A ladder of bounds on the lowest ¹A₁, ³B₂ and ¹B₂ levels of Li₂He⁶⁺ (equilateral triangle, R = 1.5 bohr)

Two electrons move in the continuum around fixed nuclei: Li(1), Li(2) and He form an equilateral triangle of side R, where R = 1.5. In atomic units Ĥ = h₁ + h₂ + 1/r₁₂, with h = −∇²/2 − 3/r_Li(1) − 3/r_Li(2) − 2/r_He. Energies omit the nuclear repulsion, 2·6/1.5 + 9/1.5 = 14. The point group is C2v, with Li(1) at (0, 0.75, −0.32), Li(2) at (0, −0.75, −0.32) and He at (0, 0, 0.97). In each of the sectors ¹A₁ (totally symmetric), ³B₂ (transforming like y) and ¹B₂, the levels are E₀ ≤ E₁ ≤ …, with each multiplet counted once. Enclose E₀.

Bounds are rounded outwards (lower ones and ρ down, upper ones up). Percentage gaps come from the printed numbers.

The simplest bound unites the centres. With the hydrogen-like g_A = −∇²/2 − 8/r_A, h = (3/8)g_Li(1) + (3/8)g_Li(2) + (1/4)g_He, so dropping the repulsion and filling each g's shells gives at least −64 for singlets (1s²) and −40 for triplets (1s 2s). The states of h below −1.56 are counted by the eigenvalues above 1 of its Birman–Schwinger kernel. Expanding that in 1950 Sturmians, with a bound on the rest, shows that eigenvalue number 29 is at most 0.967, so there are only 28: 12×a₁ + 7×b₂ + 6×b₁ + 3×a₂. Gaussian orbitals |i⟩ approximate those, and 2×b₁ + 3×a₁ + 3×b₂ + a₂ more allow for correlation. Bounds on their residuals prove h ≥ Σ eᵢ|i⟩⟨i| − 1.56(1 − P), where P projects on all 37. These are the main ones used below, with their radius about the centre of charge, their mean inverse distance from each kind of centre (which shows where they sit) and their e:

orbital | √⟨r²⟩ | ⟨1/r_Li(1)⟩ | ⟨1/r_He⟩ | e
1a₁ | 0.888 | 1.74 | 0.76 | −8.243
1b₂ | 0.977 | 1.94 | 0.67 | −7.519
2a₁ | 1.11 | 0.83 | 2.07 | −5.843
3a₁ | 1.3 | 1.03 | 0.60 | −3.891
2b₂ | 1.5 | 0.76 | 0.85 | −3.563

¹A₁ has 15·16/2 (a₁⊗a₁) + 10·11/2 (b₂⊗b₂) + 8·9/2 (b₁⊗b₁) + 4·5/2 (a₂⊗a₂) = 221 configurations. ³B₂ has 15·10 (a₁⊗b₂) + 8·4 (b₁⊗a₂) = 182 configurations. ¹B₂ has 15·10 (a₁⊗b₂) + 8·4 (b₁⊗a₂) = 182 configurations. Without repulsion a configuration has its bare energy, the sum of its e. A state with an electron outside P is only known to lie above −8.243 − 1.56 = −9.803, a ceiling on every bound from these orbitals. Bazley's projection restores part of the repulsion: by Cauchy–Schwarz, 1/r₁₂ is at least the operator that is (Q r₁₂ Q)⁻¹ on a set Q of configurations and 0 elsewhere, so that replacement lowers every level.

Alone in Q, a configuration is lifted by 1/⟨r₁₂⟩, which is less than its true ⟨1/r₁₂⟩, while the others stay at their bare energies. The lowest few are:

sector | configuration | bare | ⟨r₁₂⟩ | bare + 1/⟨r₁₂⟩ | ⟨1/r₁₂⟩
¹A₁ | (1a₁)² | −8.243 − 8.243 = −16.486 | 1.091 | −15.57 | 1.28
¹A₁ | (1b₂)² | −7.519 − 7.519 = −15.038 | 1.162 | −14.18 | 1.35
¹A₁ | 1a₁ 2a₁ | −8.243 − 5.843 = −14.086 | 1.379 | −13.36 | 0.924
¹A₁ | 1a₁ 3a₁ | −8.243 − 3.891 = −12.134 | 1.361 | −11.40 | 1.05
³B₂ | 1a₁ 1b₂ | −8.243 − 7.519 = −15.762 | 1.528 | −15.11 | 0.716
³B₂ | 1b₂ 2a₁ | −7.519 − 5.843 = −13.362 | 1.561 | −12.72 | 0.712
³B₂ | 1a₁ 2b₂ | −8.243 − 3.563 = −11.806 | 1.729 | −11.23 | 0.684
³B₂ | 1b₂ 3a₁ | −7.519 − 3.891 = −11.410 | 1.529 | −10.76 | 0.814
¹B₂ | 1a₁ 1b₂ | −8.243 − 7.519 = −15.762 | 0.7389 | −14.41 | 1.85
¹B₂ | 1b₂ 2a₁ | −7.519 − 5.843 = −13.362 | 1.503 | −12.70 | 0.832
¹B₂ | 1a₁ 2b₂ | −8.243 − 3.563 = −11.806 | 1.704 | −11.22 | 0.772
¹B₂ | 1b₂ 3a₁ | −7.519 − 3.891 = −11.410 | 1.333 | −10.66 | 1.04

With Q made of all configurations of the lowest orbitals (28 s in all), each sector's first two levels are bounded as follows:

orbitals | size of Q in ¹A₁ | E₀ ≥ | E₁ ≥ | size of Q in ³B₂ | E₀ ≥ | E₁ ≥ | size of Q in ¹B₂ | E₀ ≥ | E₁ ≥
1 | 1 | −15.570 | −15.038 | 0 | −15.762 | −13.362 | 0 | −15.762 | −13.362
2 | 2 | −15.527 | −14.086 | 1 | −15.108 | −13.362 | 1 | −14.409 | −13.362
3 | 4 | −15.521 | −13.973 | 2 | −15.108 | −12.721 | 2 | −14.389 | −12.667
4 | 5 | −15.519 | −13.971 | 2 | −15.108 | −12.721 | 2 | −14.389 | −12.667
6 | 12 | −15.499 | −13.938 | 4 | −15.086 | −12.718 | 4 | −14.369 | −12.659
9 | 20 | −15.495 | −13.926 | 11 | −15.084 | −12.710 | 11 | −14.347 | −12.640
13 | 34 | −15.490 | −13.911 | 21 | −15.081 | −12.697 | 21 | −14.327 | −12.628
28 | 133 | −15.483 | −13.892 | 102 | −15.075 | −12.690 | 102 | −14.307 | −12.617
32 | 175 | −15.473 | −13.863 | 133 | −15.068 | −12.688 | 133 | −14.280 | −12.610
37 | 221 | −15.455 | −13.817 | 182 | −15.061 | −12.677 | 182 | −14.207 | −12.588

For a normalized ψ of K symmetrized correlated Gaussians, λ = ⟨Ĥ⟩ is an upper bound and r = (Ĥ − λ)ψ is the residual. If λ < ρ ≤ E₁, then (Ĥ − E₀)(Ĥ − ρ) ≥ 0, which gives Temple's E₀ ≥ λ − ‖r‖²/(ρ − λ). Even with half its kinetic energy, h is certified to stay above −14.1. So with T the electrons' kinetic energy and any s > 0, Ĥ + c ≥ (T + s)/2 for c = 28.2 + s/2. Dividing the product by Ĥ + c discounts the residual's short wavelengths, and gives the weighted bound E₀ ≥ λ − μ(ρ + c)/(ρ − λ) for a certified μ ≥ 2⟨r|(T + s)⁻¹|r⟩. Both norms are rounded up far enough to cover the rounding of λ.

¹A₁ has ρ = −13.817, s = 5 and c = 30.7:

K | λ | ‖r‖² | μ | Temple's bound | weighted bound | seconds
4 | −15.289 | 27.3 | 0.217 | −33.9 | −17.778 | 0.2
8 | −15.380 | 20.2 | 0.0790 | −28.4 | −16.234 | 0.5
16 | −15.410 | 9.78 | 0.0180 | −21.55 | −15.601 | 1.1
32 | −15.4168 | 4.93 | 0.00289 | −18.50 | −15.4473 | 2.2
64 | −15.41791 | 1.92 | 0.000363 | −16.62 | −15.42174 | 6.2
128 | −15.418039 | 0.699 | 3.57×10⁻⁵ | −15.855 | −15.418416 | 18
256 | −15.4180510 | 0.343 | 4.51×10⁻⁶ | −15.633 | −15.4180986 | 68

In the last row ρ − λ = 1.6010510, so the weighted bound subtracts 4.51×10⁻⁶·16.883/1.6010510 ≤ 0.0000476.

³B₂ has ρ = −12.677, s = 5 and c = 30.7:

K | λ | ‖r‖² | μ | Temple's bound | weighted bound | seconds
4 | −14.982 | 29.1 | 0.122 | −27.7 | −15.936 | 0.2
8 | −15.032 | 14.3 | 0.0309 | −21.11 | −15.269 | 0.4
16 | −15.0455 | 8.24 | 0.00701 | −18.53 | −15.0989 | 0.7
32 | −15.04830 | 3.99 | 0.000974 | −16.74 | −15.05571 | 1.8
64 | −15.048648 | 1.60 | 0.000106 | −15.724 | −15.049454 | 5.3
128 | −15.0486858 | 0.727 | 9.60×10⁻⁶ | −15.356 | −15.0487588 | 18
256 | −15.0486888 | 0.334 | 1.47×10⁻⁶ | −15.190 | −15.0487000 | 68

In the last row ρ − λ = 2.3716888, so the weighted bound subtracts 1.47×10⁻⁶·18.023/2.3716888 ≤ 0.0000112.

¹B₂ has ρ = −12.588, s = 5 and c = 30.7:

K | λ | ‖r‖² | μ | Temple's bound | weighted bound | seconds
4 | −13.957 | 26.0 | 0.188 | −33.0 | −16.445 | 0.2
8 | −14.030 | 17.4 | 0.0761 | −26.1 | −14.986 | 0.4
16 | −14.058 | 11.4 | 0.0192 | −21.82 | −14.295 | 0.9
32 | −14.0671 | 5.44 | 0.00278 | −17.75 | −14.1012 | 2.1
64 | −14.06818 | 1.62 | 0.000343 | −15.17 | −14.07238 | 5.4
128 | −14.068314 | 0.629 | 3.27×10⁻⁵ | −14.494 | −14.068715 | 17
256 | −14.0683246 | 0.371 | 5.44×10⁻⁶ | −14.319 | −14.0683912 | 64

In the last row ρ − λ = 1.4803246, so the weighted bound subtracts 5.44×10⁻⁶·18.112/1.4803246 ≤ 0.0000666.

Here are the lower bounds together. In brackets is each one's gap to the best upper bound, relative to the ionization energy (the ion's ground energy, from a separate trial function, less this level's upper bound: −8.239 + 15.418 = 7.179 for ¹A₁, −8.239 + 15.048 = 6.809 for ³B₂, −8.239 + 14.068 = 5.829 for ¹B₂).

method | ¹A₁ | ³B₂ | ¹B₂
united centres | −64 (677%) | −40 (366%) | −64 (857%)
bare | −16.486 (15%) | −15.762 (10%) | −15.762 (29%)
Bazley, one configuration | −15.570 (2.1%) | −15.108 (0.87%) | −14.409 (5.8%)
Bazley, 37 orbitals | −15.455 (0.51%) | −15.061 (0.18%) | −14.207 (2.4%)
Temple | −15.633 (3.0%) | −15.190 (2.1%) | −14.319 (4.3%)
weighted | −15.4180986 (0.00066%) | −15.0487000 (0.00016%) | −14.0683912 (0.0011%)
E₀ ∈ | [−15.4180986, −15.4180510] | [−15.0487000, −15.0486888] | [−14.0683912, −14.0683246]

³B₂ − ¹A₁ is in [0.3693510, 0.3694098], and the first row whose bound on ³B₂ proves that order is "Bazley, one configuration". ¹B₂ − ¹A₁ is in [1.3496598, 1.3497740], and the first row whose bound on ¹B₂ proves that order is "Bazley, one configuration". Adding 14 for the centres puts ¹A₁ above −1.419, at least 7.581 above separated ground-state Li²⁺ + Li²⁺ + He²⁺ (−9/2 − 9/2 = −9). Adding 14 for the centres puts ³B₂ above −1.049, at least 7.951 above separated ground-state Li²⁺ + Li²⁺ + He²⁺. The lowest triplet is ³B₂, as the same methods give ³A₁ ≥ −13.382, ³B₁ ≥ −11.851 and ³A₂ ≥ −11.141. The last trial functions have these means, which are not bounds (Σ runs over the electrons, and equivalent centres are averaged):

state | kinetic energy | r₁₂ | 1/r₁₂ | Σ1/r_Li(1) | Σ1/r_He
¹A₁ | 7.498 | 1.36 | 0.907 | 3.461 | 1.529
³B₂ | 9.168 | 1.56 | 0.696 | 3.676 | 1.427
¹B₂ | 7.691 | 0.893 | 1.518 | 3.359 | 1.561